A massless particle in a flat-bottomed well in one dimension: local-energy bounds for a nonlocal operator

In the continuum in one dimension (ħ = c = 1), H = |p| + V(r), where |p| = √(−∇²), r = |x| and V = −20e^(−r⁴). Bound the lowest level E for even parity and odd parity. Gaps are relative to the binding energy.

Bounds are rounded outwards (lower ones down, upper ones up). Gaps come from the printed numbers.

Dividing out x turns the odd sector into the radial problem in D = 3 dimensions, and the even one has D = 1. The kernel of |p| is negative off the diagonal, so Barta's inequality survives: E ≥ inf L, with L = V + (|p|ψ)/ψ, for any positive ψ. Take ψ = z^h Q(z), with z = a²/(a² + r²), h = (D + 1)/2 and a polynomial Q. Since z^h is the Poisson kernel, |p| acts on it by a derivative in a, and further derivatives give |p|z^(h+j) = z^h Tⱼ(z)/a, with T₀ = 2hz − 1 and Tⱼ₊₁ = Tⱼ + [Tⱼ/2 − (1 − z)(hTⱼ + zTⱼ′)]/(h + j). For each number of terms, a is chosen anew and linear programs choose Q, which is rounded to integers, and interval arithmetic proves each infimum. The tables show L at a few radii, the Ritz upper bound from the same functions, and the gap between the two bounds.

For even parity, D = 1, and the recursion starts with T₀ = −1 + 2z, T₁ = −1/2 − 2z + 4z², T₂ = −3/8 − 3z/4 − 3z² + 6z³ and T₃ = −5/16 − z/2 − z² − 4z³ + 8z⁴.
- a = 0.6 and Q = 1 give L = V + (−5 + 10z)/3 ≥ −18.89, tightest at r ≈ 0.36. This ψ has ⟨|p|⟩ = 5/6 and ⟨V⟩ ≈ −17.935.
- a = 0.4 and Q = 19 − 9z give L = V + (−145 + 560z − 360z²)/(4Q) ≥ −18.72, tightest at r ≈ 0.40.
- a = 0.6 and Q = 1 + 21z − 13z² give L = V + (−265 − 1210z + 4920z² − 3120z³)/(24Q) ≥ −18.51, tightest at r ≈ 0 and 0.40.
- a = 1 and Q = 11 − 57z + 94z² − 42z³ give L = V + (−37 + 692z − 3744z² + 5856z³ − 2688z⁴)/(8Q) ≥ −18.355, tightest at r ≈ 0 and 0.35.
- a = 0.6 and Q = 111 − 1271z + 5500z² − 8624z³ + 5993z⁴ − 1574z⁵ give L ≥ −18.28, tightest at r ≈ 0, 0.23 and 0.52.
terms | L(0.04) | L(0.12) | L(0.25) | L(0.5) | L(1.2) | lower | upper | gap | lower bound's time
1 | −18.35 | −18.46 | −18.75 | −18.49 | −3.51 | −18.89 | −17.101 | 9.8% | 10 ms
2 | −18.60 | −18.47 | −18.49 | −18.49 | −3.79 | −18.72 | −17.940 | 4.3% | 0.2 s
3 | −18.48 | −18.42 | −18.40 | −18.35 | −5.50 | −18.51 | −18.211 | 1.6% | 0.2 s
4 | −18.353 | −18.344 | −18.342 | −18.243 | −15.31 | −18.355 | −18.231 | 0.68% | 0.3 s
6 | −18.275 | −18.268 | −18.278 | −18.277 | −17.497 | −18.28 | −18.2522 | 0.15% | 0.4 s
With up to eight terms Ritz reaches −18.2535, which leaves a gap of 0.14% of the binding energy, itself about 18.3.

For odd parity, D = 3, and the recursion starts with T₀ = −1 + 4z, T₁ = −1/4 − 2z + 6z², T₂ = −1/8 − z/2 − 3z² + 8z³ and T₃ = −5/64 − z/4 − 3z²/4 − 4z³ + 10z⁴.
- a = 0.6 and Q = 1 give L = V + (−5 + 20z)/3 ≥ −16.6, tightest at r ≈ 0.45. This ψ has ⟨|p|⟩ = 5/2 and ⟨V⟩ ≈ −17.175.
- a = 0.5 and Q = 5 − 3z give L = V + (−17 + 104z − 72z²)/(2Q) ≥ −16.44, tightest at r ≈ 0.44.
- a = 1.2 and Q = 12 − 43z + 40z² give L = V + (−125 + 2280z − 7560z² + 6400z³)/(24Q) ≥ −16.1, tightest at r ≈ 0.45.
- a = 1 and Q = 19 − 89z + 133z² − 57z³ give L = V + (−571 + 12912z − 56976z² + 82688z³ − 36480z⁴)/(64Q) ≥ −15.95, tightest at r ≈ 0.42.
- a = 0.8 and Q = 1 + 172z − 1285z² + 3369z³ − 3337z⁴ + 1133z⁵ give L ≥ −15.821, tightest at r ≈ 0.24 and 0.54.
terms | L(0.08) | L(0.25) | L(0.5) | L(1) | L(2.5) | lower | upper | gap | lower bound's time
1 | −15.12 | −15.91 | −16.52 | −7.26 | −1.30 | −16.6 | −14.675 | 12% | 10 ms
2 | −16.15 | −16.05 | −16.36 | −7.25 | −1.34 | −16.44 | −15.396 | 6.6% | 0.1 s
3 | −15.44 | −15.77 | −16.06 | −14.64 | 0.61 | −16.1 | −15.565 | 3.4% | 0.2 s
4 | −15.90 | −15.90 | −15.91 | −14.93 | 0.57 | −15.95 | −15.745 | 1.3% | 0.2 s
6 | −15.664 | −15.820 | −15.815 | −15.553 | −1.26 | −15.821 | −15.7793 | 0.26% | 0.4 s
With up to eight terms Ritz reaches −15.7805, which leaves a gap of 0.26% of the binding energy, itself about 15.8.

The step from even parity to odd parity is between 2.432 and 2.500.